Choosing operators to bound an observable: 5 electrons in 5 orbitals of the cyclopropylmethyl radical

The cyclopropylmethyl radical (C₄H₇, SMILES [CH2]C1CC1, with its heavy atoms numbered from the left). Bond lengths in Å: C1–C2 1.43; C1–H6 1.07. We keep 5 electrons in 5 atom-centred combinations of ROHF/6-31G orbitals of the doublet, and freeze the other 26. They are 1 = sp(C1→C2), 2 = sp(C2→C1), 3 = sp(C1→H6), 4 = s(H6), 5 = p(C1).

Let a_p and b_p remove an up and a down electron from orbital p, and E_pq = a_p†a_q + b_p†b_q. Then H = Σ h_pq E_pq + ½ Σ (pq|rs) (E_pq E_rs − δ_qr E_ps) is defined by these rounded integrals, with h_pq = h_qp and (pq|rs) = (qp|rs) = (rs|pq). Any others are set to zero. That can drop small repulsion integrals, apart from their mean field, which we add to h. With that and the rounding, this H is only a model of the active space. Energies are in millihartree.
h11 = −2441, h22 = −1964, h33 = −2467, h44 = −1823, h55 = −2095, h12 = −539, h13 = −127, h14 = −63, h23 = −45, h24 = −51, h34 = −417
(11|11) = 811, (11|22) = 521, (11|33) = 645, (11|44) = 371, (11|55) = 553, (22|22) = 830, (22|33) = 382, (22|44) = 258, (22|55) = 370, (33|33) = 810, (33|44) = 501, (33|55) = 556, (44|44) = 821, (44|55) = 356, (55|55) = 511
(12|12) = 14, (13|13) = 63, (14|14) = 8, (15|15) = 58, (23|23) = 7, (25|25) = 2, (34|34) = 14, (35|35) = 61, (45|45) = 5
(11|12) = 20, (11|13) = 16, (11|14) = 30, (11|24) = −3, (11|34) = −24, (22|12) = 16, (22|13) = 13, (22|14) = 20, (22|23) = −35, (22|24) = −7, (22|34) = −9, (33|12) = −8, (33|13) = 22, (33|14) = 8, (33|23) = 26, (33|24) = −3, (44|12) = −4, (44|13) = 18, (44|14) = −28, (44|23) = 17, (44|24) = −3, (44|34) = 21, (55|13) = 7, (55|14) = 14, (55|23) = 10, (55|24) = −2, (55|34) = −8
(12|13) = 4, (12|14) = 2, (12|23) = −3, (13|14) = −7, (13|23) = −4, (13|34) = 5, (14|23) = −2, (14|34) = −4, (15|25) = 4, (15|35) = 30, (15|45) = 4, (25|35) = 4, (35|45) = 5

E₀ is the lowest energy of this finite-basis H for 5 electrons with total spin 1/2. ⟨H⟩ is linear in the moments γ_pq = ⟨E_pq⟩ and Γ(pq|rs) = ⟨E_pq E_rs⟩ − δ_qr γ_ps, the spin-free one- and two-electron reduced density matrices (RDMs). As H is real, we can take the state to be real, with γ_pq = γ_qp and Γ(pq|rs) = Γ(rs|pq) = Γ(qp|sr). Minimizing ⟨H⟩ over all values of the moments that meet a chosen set of necessary conditions is a semidefinite program, and gives a lower bound (the variational 2-RDM method, or bootstrap).

Our operators are the excitations E_pq, the triplet excitations M_pq = √6 b_p†a_q, the singlet pairs S_pq = b_q a_p + b_p a_q, the triplet pairs T_pq = √6 a_q a_p, the hole pairs S† and T†, and c_p = √2 a_p and c†. The square roots only clear fractions. Averaging a state over all directions of its spin leaves γ and Γ unchanged, so we always do so, for trial states too. Then γ and Γ determine the averages of our operators' products. Normal ordering gives
⟨E_pq†E_rs⟩ = δ_pr γ_qs + Γ(qp|rs)
⟨M_pq†M_rs⟩ = 3δ_pr γ_qs − Γ(qp|rs) − 2Γ(qs|rp)
⟨S_pq†S_rs⟩ = Γ(pr|qs) + Γ(ps|qr)

The N-representability conditions that we impose are:
- Sum rules, two for the number of electrons and one for the total spin: Σ γ_pp = 5, Σ_r Γ(pq|rr) = 4γ_pq and Σ Γ(pq|qp) = −4.
- Box bounds: 0 ≤ γ_pp ≤ 2, 0 ≤ Γ(pp|qq) ≤ 4, and any other γ is within ±1 and Γ within ±2.
- ⟨A†A⟩ ≥ 0 for each single operator A above.
- The square O†O has ⟨O†O⟩ ≥ 0 for every real combination O of the operators in a chosen basis, so that their moment matrix ⟨A†B⟩ is positive semidefinite. It has a block for each type of operator, and the constant 1 counts as type E. Complete blocks give the P (S, T), Q (S†, T†) and G (E, M) conditions.

This H is small enough to diagonalize, so we do that first. To make a trial state, we take the main kets of the exact lowest state, and optimize and round their amplitudes. This trial state, which we don't normalize, gives an upper bound. In its kets, pq creates the singlet pair a_p†b_q† + a_q†b_p†, pp creates a_p†b_p†, and a lone p creates a_p†.
ψ = 50|12 34 5⟩ + 46|12 33 5⟩ + 42|11 34 5⟩ + 42|22 34 5⟩ + 41|22 33 5⟩ + 36|11 33 5⟩ + 35|12 44 5⟩ + 31|11 44 5⟩ + 28|22 44 5⟩ + 3|11 35 4⟩ + 3|12 35 4⟩ + 3|15 33 2⟩ + 3|15 34 2⟩ + 3|22 35 4⟩ + 2|15 44 2⟩ − |11 25 3⟩ + |11 45 2⟩ + |13 24 5⟩ − |13 44 5⟩ + |15 22 3⟩ − |23 44 5⟩ − |33 45 1⟩
Its energy is U ≈ −8038.485, and its correlation energy, counted from the determinant of its most occupied natural orbitals, is 30. The orbitals hold 0.99, 1.01, 1.11, 0.89 and 1.00 electrons. By the gap we mean U minus the lower bound, and by a gain or loss a rise or fall of the lower bound. We also solve with complete blocks beforehand, and use that bound and E₀ to judge our progress and decide when to stop.

We want to bound X = γ44 − Γ(44|44) in the lowest state with this number and spin. It is the probability that orbital 4 holds exactly one electron, and is 0.581 in ψ. That lowest state has ⟨H⟩ ≤ U, so we add that to the conditions, and find the least and the greatest X that they allow. We start from 25 operators, and add 18 by a greedy search for the energy's bound. That gives this basis:
Complete blocks: S†, T†
Block E: all but the constant, E15, E23, E24, E25, E31, E35, E42, E45 and E55
Block M: M41, M42

We first find the interval that complete blocks allow, so that we can stop if ours gets nearly as narrow. At each step we look for single operators or groups of up to three that would rule out the solution at either end, and shortlist them by cheap estimates that use ψ. We try each candidate by solving for both ends again, and keep the one that narrows the interval most per operator. Those that we show or work through are picked afterwards: the winner, the best for each end and for the energy, and a sample that favours the better ones. We give each with the lowest eigenvalue that its block would have at each end's solution, and with what it would gain for the energy's own lower bound. The ends are rounded outwards, and their rises and falls follow from the rounded ends. Choices are made before rounding, and ties or very near ties are broken arbitrarily. Gains, losses and computed bounds follow from the rounded gaps, so a very small gain or loss shows as zero. Moments, matrix entries, weights and other diagnostics are each rounded from unrounded values, so they can disagree in the last digits, or show as zero when small. Numbers are computed in floating point unless they are called proved. Proved bounds are also rounded outwards, and the proof rounds U up. By the minimizer we mean the optimal moments, taken near their analytic centre if they aren't unique.

Step 1. Now 0.428 ≤ X ≤ 0.820, and the gap is 41.2. We try 25 candidates, and show 8.
The solution with the least X has Γ(14|24) = −0.13 (0.00 in ψ; coefficient 0 in ⟨H⟩) and Γ(23|24) = −0.08 (0.00 in ψ; coefficient 0 in ⟨H⟩). For A = E24, B = E13, C = E32 and D = E41,
⟨A†A⟩ = γ44 + Γ(24|42) = 0.34
⟨A†B⟩ = Γ(13|42) = −0.47, ⟨B†B⟩ = γ33 + Γ(13|31) = 0.53
⟨A†C⟩ = Γ(23|24) = −0.08, ⟨B†C⟩ = Γ(13|23) = 0.03, ⟨C†C⟩ = γ22 + Γ(23|32) = 0.41
⟨A†D⟩ = Γ(14|24) = −0.13, ⟨B†D⟩ = Γ(13|14) = 0.04, ⟨C†D⟩ = Γ(14|32) = −0.51, ⟨D†D⟩ = γ11 + Γ(14|41) = 0.65
So O = A + 0.7B + 0.7C + 0.6D has ⟨O†O⟩ = −0.26, against 0.051 in ψ.
add | eigenvalue at the least X | at the greatest | rise of the least X | fall of the greatest | gain for the energy
1 | −0.010 | −0.052 | 0.008 | 0.058 | 3.3
E23 | −0.10 | −0.22 | 0.014 | 0.022 | 5.2
E24 | −0.17 | −0.18 | 0.034 | 0.008 | 6.8
E25 | −0.035 | −0.030 | 0.005 | 0.001 | 1.1
E31 | −0.12 | −0.38 | 0.014 | 0.040 | 8.6
E35 | −0.045 | −0.0063 | 0.006 | 0.000 | 0.9
M24 | −0.16 | −0.26 | 0.002 | 0.007 | 2.1
S23, S34, S44 | 0.11 | −0.39 | 0.000 | 0.061 | 2.6
We keep the constant.

Step 2. Now 0.436 ≤ X ≤ 0.762, and the gap is 37.9. We try 22 candidates, and show 9.
The solution with the greatest X has Γ(13|32) = −0.40 (−0.55 in ψ; coefficient −8 in ⟨H⟩, counting every term with this moment), Γ(13|31) = −0.68 (−0.55 in ψ; coefficient 63 in ⟨H⟩), γ11 = 0.97, γ12 = 0.98, γ22 = 1.03 and Γ(23|32) = −0.58. For O = E31 − 0.9 E32,
⟨O†O⟩ = [γ11 + Γ(13|31)] + 0.81[γ22 + Γ(23|32)] − 1.8[γ12 + Γ(13|32)] = 0.29 + 0.36 − 1.04 = −0.39, against 0.014 in ψ.
add | at the least | at the greatest | rise | fall | energy
E15 | −0.044 | −0.037 | 0.006 | 0.001 | 1.1
E24 | −0.18 | −0.16 | 0.031 | 0.005 | 7.1
E31 | −0.11 | −0.33 | 0.014 | 0.024 | 7.6
E35 | −0.053 | −0.025 | 0.007 | 0.001 | 0.9
E45 | −0.048 | −0.027 | 0.008 | 0.001 | 1.2
M21 | 0.046 | −0.050 | 0.000 | 0.000 | 0.2
M23 | −0.0038 | −0.16 | 0.000 | 0.002 | 1.1
M23, M24 | −0.62 | −0.73 | 0.006 | 0.004 | 2.7
S13, S23 | −0.034 | −0.22 | 0.001 | 0.007 | 1.7
We keep E31, which moves an electron from sp(C1→C2) to sp(C1→H6).

Step 3. Now 0.450 ≤ X ≤ 0.738, and the gap is 30.3. We try 15 candidates, and show 6.
The solution with the least X has Γ(14|42) = −0.360 (−0.44 in ψ; coefficient 0 in ⟨H⟩), Γ(24|42) = −0.54 (−0.45 in ψ; coefficient 0 in ⟨H⟩), γ11 = 0.99, γ12 = 0.975, γ22 = 1.00 and Γ(14|41) = −0.37. For O = E42 − 0.9 E41,
⟨O†O⟩ = [γ22 + Γ(24|42)] + 0.81[γ11 + Γ(14|41)] − 1.8[γ12 + Γ(14|42)] = 0.460 + 0.502 − 1.107 = −0.145, against 0.019 in ψ.
add | at the least | at the greatest | rise | fall | energy
E23 | −0.092 | −0.094 | 0.011 | 0.004 | 2.3
E23, E42 | −0.16 | −0.28 | 0.029 | 0.024 | 9.4
E24 | −0.16 | −0.16 | 0.030 | 0.006 | 6.7
E42 | −0.10 | −0.25 | 0.022 | 0.019 | 7.3
E45 | −0.043 | −0.020 | 0.006 | 0.001 | 1.0
S33, S34, S44 | −0.0053 | −0.20 | 0.000 | 0.013 | 0.3
We keep E42, which moves an electron from sp(C2→C1) to s(H6).

Step 4. Now 0.472 ≤ X ≤ 0.719, and the gap is 22.97. We try 14 candidates, and show 7.
The solution with the least X has Γ(24|24) = 0.07 (0.00 in ψ; coefficient 0 in ⟨H⟩) and Γ(13|24) = 0.05 (0.00 in ψ; coefficient 0 in ⟨H⟩). For A = E24, B = E42, C = E13 and D = E41,
⟨A†A⟩ = γ44 + Γ(24|42) = 0.37
⟨A†B⟩ = Γ(24|24) = 0.071, ⟨B†B⟩ = γ22 + Γ(24|42) = 0.53
⟨A†C⟩ = Γ(13|42) = −0.47, ⟨B†C⟩ = Γ(13|24) = 0.05, ⟨C†C⟩ = γ33 + Γ(13|31) = 0.57
⟨A†D⟩ = Γ(14|24) = −0.04, ⟨B†D⟩ = γ12 + Γ(14|42) = 0.56, ⟨C†D⟩ = Γ(13|14) = 0.03, ⟨D†D⟩ = γ11 + Γ(14|41) = 0.61
So O = A − 0.9B + 0.8C + 0.7D has ⟨O†O⟩ = −0.22, against 0.048 in ψ.
add | at the least | at the greatest | rise | fall | energy
E23, E24 | −0.20 | −0.18 | 0.016 | 0.007 | 3.46
E24 | −0.12 | −0.13 | 0.010 | 0.006 | 2.25
M13, M23 | −0.13 | −0.24 | 0.002 | 0.003 | 1.19
M23, M24 | −0.29 | −0.36 | 0.003 | 0.003 | 1.24
M31 | 0.0044 | −0.0067 | 0.000 | 0.000 | 0.00
S23, S24 | −0.063 | 0.094 | 0.007 | 0.000 | 0.01
S34, S44 | 0.057 | −0.049 | 0.000 | 0.006 | 0.08
We keep E24, which moves an electron from s(H6) to sp(C2→C1).

Step 5. Now 0.482 ≤ X ≤ 0.713, and the gap is 20.72. We try 13 candidates, and show 8.
The solution with the least X has Γ(35|45) = 0.10 (0.00 in ψ; coefficient 10 in ⟨H⟩) and Γ(35|35) = −0.08 (0.00 in ψ; coefficient 61 in ⟨H⟩). For A = E53, B = E54, C = E35 and D = E15,
⟨A†A⟩ = γ33 + Γ(35|53) = 0.491
⟨A†B⟩ = γ34 + Γ(35|54) = 0.499, ⟨B†B⟩ = γ44 + Γ(45|54) = 0.514
⟨A†C⟩ = Γ(35|35) = −0.079, ⟨B†C⟩ = Γ(35|45) = 0.098, ⟨C†C⟩ = γ55 + Γ(35|53) = 0.35
⟨A†D⟩ = Γ(15|35) = −0.04, ⟨B†D⟩ = Γ(15|45) = 0.04, ⟨C†D⟩ = Γ(15|53) = −0.02, ⟨D†D⟩ = γ55 + Γ(15|51) = 0.42
So O = A − B + 0.5C + 0.2D has ⟨O†O⟩ = −0.10, against 0.13 in ψ.
add | at the least | at the greatest | rise | fall | energy
E15 | −0.041 | −0.045 | 0.008 | 0.004 | 1.61
E15, E35 | −0.072 | −0.068 | 0.015 | 0.006 | 2.76
E25 | −0.031 | −0.031 | 0.007 | 0.003 | 1.36
E35 | −0.045 | −0.029 | 0.008 | 0.002 | 1.37
E45 | −0.034 | −0.017 | 0.007 | 0.002 | 1.16
M31 | 0.0066 | −0.0061 | 0.000 | 0.000 | 0.00
M33, M34, M43 | −0.013 | −0.15 | 0.001 | 0.010 | 0.55
S34, S44, S55 | −0.23 | −0.15 | 0.006 | 0.008 | 1.48
We keep E15, which moves an electron from p(C1) to sp(C1→C2).

Step 6. Now 0.490 ≤ X ≤ 0.709, and the gap is 19.11. We try 11 candidates, and show 8.
The solution with the greatest X has Γ(44|44) = 0.213 (0.31 in ψ), Γ(33|44) = 0.71, Γ(34|43) = 0.71 and Γ(34|44) = 0.416. For O = S44 − 0.6 S34,
⟨O†O⟩ = 2Γ(44|44) + 0.36[Γ(33|44) + Γ(34|43)] − 2.4Γ(34|44) = 0.426 + 0.511 − 0.998 = −0.061, against 0.021 in ψ.
add | at the least | at the greatest | rise | fall | energy
E23 | −0.034 | −0.011 | 0.005 | 0.001 | 1.17
E35 | −0.043 | −0.025 | 0.007 | 0.002 | 1.15
M12, M22 | −0.013 | −0.028 | 0.000 | 0.003 | 0.83
M33, M34, M43 | −0.0082 | −0.15 | 0.000 | 0.010 | 0.53
M34, M44 | 0.011 | −0.081 | 0.000 | 0.009 | 0.50
S33, S34, S55 | −0.23 | −0.17 | 0.008 | 0.005 | 2.01
S34, S44 | 0.032 | −0.045 | 0.000 | 0.006 | 0.25
S34, S44, S55 | −0.26 | −0.17 | 0.007 | 0.010 | 2.05
We keep E35, which moves an electron from p(C1) to sp(C1→H6).

Step 7. Now 0.497 ≤ X ≤ 0.707, and the gap is 17.96. We try 11 candidates, and show 6.
The solution with the least X has γ44 = 0.855 (0.89 in ψ), Γ(24|42) = −0.473 (−0.450 in ψ; coefficient 0 in ⟨H⟩), γ34 = 0.985 (0.975 in ψ; coefficient −834 in ⟨H⟩), γ33 = 1.144, Γ(23|32) = −0.556 and Γ(23|42) = −0.484. For O = E24 − 0.8 E23,
⟨O†O⟩ = [γ44 + Γ(24|42)] + 0.64[γ33 + Γ(23|32)] − 1.6[γ34 + Γ(23|42)] = 0.382 + 0.376 − 0.802 = −0.044, against 0.021 in ψ.
add | at the least | at the greatest | rise | fall | energy
E23 | −0.030 | −0.011 | 0.006 | 0.002 | 1.13
E25 | −0.0044 | −0.0049 | 0.001 | 0.001 | 0.24
M12, M34, M44 | 0.0049 | −0.091 | 0.000 | 0.013 | 1.33
M34, M44 | 0.0090 | −0.083 | 0.000 | 0.011 | 1.03
S23, S24 | −0.029 | 0.053 | 0.005 | 0.000 | 0.02
S34, S44 | 0.017 | −0.047 | 0.000 | 0.008 | 0.69
We keep E23, which moves an electron from sp(C1→H6) to sp(C2→C1).

Step 8. Now 0.503 ≤ X ≤ 0.705, and the gap is 16.83. We try 11 candidates, and show 7.
The solution with the least X has Γ(11|22) = 0.598 (0.570 in ψ) and Γ(12|21) = 0.598 (0.566 in ψ; coefficient 14 in ⟨H⟩). For A = M21, B = M11 and C = M55,
⟨A†A⟩ = 3γ11 − 2Γ(11|22) − Γ(12|21) = 1.176
⟨A†B⟩ = −3Γ(11|12) = −1.469, ⟨B†B⟩ = 3γ11 − 3Γ(11|11) = 1.792
⟨A†C⟩ = −Γ(12|55) − 2Γ(15|52) = 0.01, ⟨B†C⟩ = −Γ(11|55) − 2Γ(15|51) = 0.15, ⟨C†C⟩ = 3γ55 − 3Γ(55|55) = 2.99
So O = A + 0.8B − 0.04C has ⟨O†O⟩ = −0.033, against 0.015 in ψ.
add | at the least | at the greatest | rise | fall | energy
E45 | −0.0054 | −0.017 | 0.003 | 0.001 | 0.46
M11, M12, M21 | −0.022 | −0.056 | 0.002 | 0.006 | 0.93
M11, M21 | −0.017 | −0.037 | 0.002 | 0.003 | 0.65
M11, M21, M55 | −0.020 | −0.042 | 0.002 | 0.005 | 1.08
M33, M43 | 0.0077 | −0.11 | 0.000 | 0.009 | 0.56
M34, M44 | 0.0074 | −0.077 | 0.000 | 0.010 | 0.63
S11, S12, S55 | −0.071 | −0.070 | 0.003 | 0.001 | 0.55
We keep M34 and M44.

Step 9. Now 0.503 ≤ X ≤ 0.695, and the gap is 16.20. We try 21 candidates, and show 9.
The solution with the greatest X has Γ(34|43) = 0.69 (0.58 in ψ; coefficient 14 in ⟨H⟩) and Γ(33|44) = 0.69 (0.58 in ψ). For A = M33, B = M44 and C = M31,
⟨A†A⟩ = 3γ33 − 3Γ(33|33) = 2.062
⟨A†B⟩ = −Γ(33|44) − 2Γ(34|43) = −2.083, ⟨B†B⟩ = 3γ44 − 3Γ(44|44) = 2.084
⟨A†C⟩ = 3γ13 − 3Γ(13|33) = −0.02, ⟨B†C⟩ = −Γ(13|44) − 2Γ(14|43) = 0.05, ⟨C†C⟩ = 3γ11 − 2Γ(11|33) − Γ(13|31) = 1.49
So O = A + B − 0.02C has ⟨O†O⟩ = −0.021, against 0.020 in ψ.
add | at the least | at the greatest | rise | fall | energy
E25 | −0.010 | −0.0094 | 0.002 | 0.001 | 0.42
E45 | −0.0054 | −0.040 | 0.003 | 0.005 | 1.43
M11 | 0.0057 | −0.0016 | 0.000 | 0.000 | 0.07
M13 | 0.0073 | −0.00028 | 0.000 | 0.000 | 0.00
M22 | 0.0061 | −0.0033 | 0.000 | 0.000 | 0.09
M24 | 0.0074 | −0.00077 | 0.000 | 0.000 | 0.00
M31 | 0.0011 | −0.014 | 0.000 | 0.000 | 0.03
M31, M33 | −0.0015 | −0.075 | 0.000 | 0.002 | 0.23
M33 | −0.00081 | −0.048 | 0.000 | 0.002 | 0.20
We keep E45, which moves an electron from p(C1) to s(H6).

Step 10. Now 0.506 ≤ X ≤ 0.690, and the gap is 14.77. We try 20 candidates, and show 7.
The solution with the least X has Γ(15|51) = −0.574 (−0.549 in ψ; coefficient 58 in ⟨H⟩), γ55 = 0.9984, Γ(15|52) = −0.4958 and Γ(25|52) = −0.434. For O = E15 + 0.9 E25,
⟨O†O⟩ = [γ55 + Γ(15|51)] + 0.81[γ55 + Γ(25|52)] + 1.8Γ(15|52) = 0.4244 + 0.4572 − 0.8924 = −0.0108, against 0.0089 in ψ.
add | at the least | at the greatest | rise | fall | energy
E25 | −0.0088 | −0.0079 | 0.001 | 0.001 | 0.13
M11 | 0.0029 | −0.0016 | 0.000 | 0.000 | 0.11
M11, M21 | −0.019 | −0.054 | 0.002 | 0.006 | 1.48
M11, M21, M43 | −0.026 | −0.079 | 0.004 | 0.011 | 2.35
M12, M22, M55 | −0.024 | −0.072 | 0.005 | 0.013 | 3.09
M13 | 0.0038 | −0.00014 | 0.000 | 0.000 | 0.00
S11, S12, S55 | −0.059 | −0.073 | 0.003 | 0.001 | 0.82
We keep M12, M22 and M55.

Step 11. Now 0.511 ≤ X ≤ 0.677, and the gap is 11.68. We try 18 candidates, and show 6.
The solution with the greatest X has γ33 = 1.073 (1.11 in ψ), Γ(33|44) = 0.672 (0.58 in ψ), Γ(34|43) = 0.672 (0.58 in ψ; coefficient 14 in ⟨H⟩), Γ(33|33) = 0.410 and Γ(33|34) = 0.530. For O = M43 + 0.8 M33,
⟨O†O⟩ = [3γ33 − 2Γ(33|44) − Γ(34|43)] + 0.64[3γ33 − 3Γ(33|33)] − 4.8Γ(33|34) = 1.203 + 1.273 − 2.544 = −0.068, against 0.054 in ψ.
add | at the least | at the greatest | rise | fall | energy
E25 | −0.016 | −0.013 | 0.005 | 0.003 | 0.79
M14 | −0.00029 | −0.0016 | 0.000 | 0.001 | 0.11
M32 | −0.0023 | −0.0047 | 0.000 | 0.001 | 0.04
M33, M43 | −0.024 | −0.059 | 0.002 | 0.008 | 1.15
M43 | −0.018 | −0.033 | 0.002 | 0.004 | 0.52
S11, S12, S55 | −0.058 | −0.083 | 0.001 | 0.002 | 0.55
We keep E25, which moves an electron from p(C1) to sp(C2→C1).

Step 12. Now 0.516 ≤ X ≤ 0.674, and the gap is 10.89. We try 18 candidates, and show 6.
The solution with the greatest X has Γ(11|22) = 0.588 (0.570 in ψ) and Γ(12|21) = 0.588 (0.566 in ψ; coefficient 14 in ⟨H⟩). For A = M12, B = M22, C = M13 and D = M55,
⟨A†A⟩ = 3γ22 − 2Γ(11|22) − Γ(12|21) = 1.2509
⟨A†B⟩ = −3Γ(12|22) = −1.47621, ⟨B†B⟩ = 3γ22 − 3Γ(22|22) = 1.7528
⟨A†C⟩ = 3γ23 − 2Γ(11|23) − Γ(12|31) = 0.035, ⟨B†C⟩ = −2Γ(12|23) − Γ(13|22) = 0.042, ⟨C†C⟩ = 3γ33 − 2Γ(11|33) − Γ(13|31) = 1.67
⟨A†D⟩ = −Γ(12|55) − 2Γ(15|52) = 0.009, ⟨B†D⟩ = −Γ(22|55) − 2Γ(25|52) = −0.173, ⟨C†D⟩ = −Γ(13|55) − 2Γ(15|53) = 0.09, ⟨D†D⟩ = 3γ55 − 3Γ(55|55) = 2.97
So O = A + 0.85B − 0.05C + 0.05D has ⟨O†O⟩ = −0.0020, against 0.013 in ψ.
add | at the least | at the greatest | rise | fall | energy
M11, M21 | −0.016 | −0.026 | 0.004 | 0.007 | 1.33
M13 | −0.00045 | −0.0022 | 0.001 | 0.001 | 0.15
M14 | −0.00038 | −0.0013 | 0.001 | 0.000 | 0.11
M21 | −0.010 | −0.019 | 0.004 | 0.004 | 1.06
M31, M32, M43 | −0.0049 | −0.066 | 0.001 | 0.005 | 0.83
M43 | −0.0041 | −0.039 | 0.001 | 0.004 | 0.68
We keep M21, which moves an electron from sp(C1→C2) to sp(C2→C1) and flips its spin.

Step 13. Now 0.5203 ≤ X ≤ 0.6698, and the gap is 9.83. We try 17 candidates, and show 8.
The solution with the greatest X has Γ(34|34) = 0.31 (0.40 in ψ; coefficient 14 in ⟨H⟩) and Γ(33|44) = 0.67 (0.58 in ψ). For A = M44, B = M34 and C = M43,
⟨A†A⟩ = 3γ44 − 3Γ(44|44) = 2.009
⟨A†B⟩ = −3Γ(34|44) = −1.231, ⟨B†B⟩ = 3γ44 − 2Γ(33|44) − Γ(34|43) = 0.761
⟨A†C⟩ = 3γ34 − 3Γ(34|44) = 1.568, ⟨B†C⟩ = −3Γ(34|34) = −0.931, ⟨C†C⟩ = 3γ33 − 2Γ(33|44) − Γ(34|43) = 1.232
So O = A + 0.8B − 0.7C has ⟨O†O⟩ = −0.022, against 0.12 in ψ.
add | at the least | at the greatest | rise | fall | energy
M11 | −0.0039 | −0.028 | 0.0006 | 0.0029 | 0.27
M11, M33, M43 | −0.010 | −0.062 | 0.0026 | 0.0088 | 1.05
M24 | −0.00040 | −0.0011 | 0.0002 | 0.0002 | 0.09
M31, M32, M43 | −0.0074 | −0.075 | 0.0022 | 0.0049 | 0.85
M33 | −0.0031 | −0.034 | 0.0002 | 0.0017 | 0.23
M43 | −0.0067 | −0.044 | 0.0016 | 0.0041 | 0.70
S11, S12, S55 | −0.026 | −0.044 | 0.0005 | 0.0005 | 0.15
S33, S34, S55 | −0.019 | −0.047 | 0.0004 | 0.0009 | 0.30
We keep M43, which moves an electron from sp(C1→H6) to s(H6) and flips its spin.

Step 14. Now 0.5219 ≤ X ≤ 0.6657, and the gap is 9.13. We try 15 candidates, and show 6.
The solution with the greatest X has Γ(12|21) = 0.581 (0.566 in ψ; coefficient 14 in ⟨H⟩) and Γ(11|22) = 0.581 (0.570 in ψ). For A = M11 and B = M22,
⟨A†A⟩ = 3γ11 − 3Γ(11|11) = 1.727
⟨A†B⟩ = −Γ(11|22) − 2Γ(12|21) = −1.742, ⟨B†B⟩ = 3γ22 − 3Γ(22|22) = 1.743
So O = A + B has ⟨O†O⟩ = −0.014, against 0.016 in ψ.
add | at the least | at the greatest | rise | fall | energy
M11 | −0.0048 | −0.017 | 0.0004 | 0.0017 | 0.23
M23, M31, M32 | −0.0046 | −0.027 | 0.0007 | 0.0022 | 0.23
M24 | −0.00065 | −0.0019 | 0.0001 | 0.0004 | 0.06
M31 | −0.0021 | −0.0025 | 0.0003 | 0.0005 | 0.06
M33 | −0.0050 | −0.014 | 0.0003 | 0.0035 | 0.24
S12, S22, S55 | −0.034 | −0.063 | 0.0006 | 0.0013 | 0.19
We keep M33, which flips the spin in sp(C1→H6).

Step 15. Now 0.5222 ≤ X ≤ 0.6622, and the gap is 8.89. We try 14 candidates, and show 9.
The solution with the least X has Γ(45|45) = −0.011 (0.000 in ψ; coefficient 5 in ⟨H⟩), Γ(35|45) = 0.010 (0.000 in ψ; coefficient 10 in ⟨H⟩), Γ(33|44) = 0.52 (0.58 in ψ), Γ(34|43) = 0.52, Γ(34|44) = 0.417, Γ(44|44) = 0.335 and Γ(55|55) = 0.003. For O = S55 + 0.8 S44 − 0.7 S34,
⟨O†O⟩ = 2Γ(55|55) + 1.28Γ(44|44) + 0.49[Γ(33|44) + Γ(34|43)] + 3.2Γ(45|45) − 2.8Γ(35|45) − 2.24Γ(34|44) = 0.006 + 0.429 + 0.510 − 0.035 − 0.028 − 0.934 = −0.052, against 0.016 in ψ.
add | at the least | at the greatest | rise | fall | energy
M11 | −0.0062 | −0.016 | 0.0007 | 0.0012 | 0.11
M11, M23, M24 | −0.011 | −0.019 | 0.0011 | 0.0026 | 0.27
M11, M31, M32 | −0.010 | −0.017 | 0.0020 | 0.0018 | 0.26
M13 | −0.0014 | −0.0021 | 0.0003 | 0.0006 | 0.10
M14, M24 | −0.0013 | −0.014 | 0.0004 | 0.0020 | 0.20
M14, M24, M32 | −0.0065 | −0.021 | 0.0009 | 0.0030 | 0.37
M24 | −0.0012 | −0.0015 | 0.0003 | 0.0003 | 0.08
M32 | −0.0027 | −0.0027 | 0.0003 | 0.0004 | 0.02
S34, S44, S55 | −0.026 | −0.048 | 0.0004 | 0.0009 | 0.20
We keep M11, which flips the spin in sp(C1→C2).

We have added 18 operators. We stop here to keep the program small. A greedy search for the energy's bound, in which we allow larger groups, would have added the constant, E15, E23, E24, E25, E31, E35, E42, E45, M11, M12, M13, M21, M33, M34, M43, M44 and M55 instead.
basis | least X | greatest X | energy's gap
chosen for X | 0.522 | 0.661 | 8.78
chosen for the energy | 0.522 | 0.662 | 8.78
complete | 0.530 | 0.642 | 5.85

For a proof, we bound H + fX from below with our basis, where 1/|f| is about the multiplier of the energy condition at each end. The certificates, rounded to rational numbers and verified in exact arithmetic, prove that in every state with this number and spin:
⟨H⟩ + 230X ≥ −7918.22, so ⟨H⟩ ≤ −8038.48 gives X ≥ 0.522.
⟨H⟩ − 270X ≥ −8216.94, so ⟨H⟩ ≤ −8038.48 gives X ≤ 0.661.
So we have proved 0.522 ≤ X ≤ 0.661 in the lowest state of this H with this number and spin. The exact state from our earlier diagonalization has X ≈ 0.580.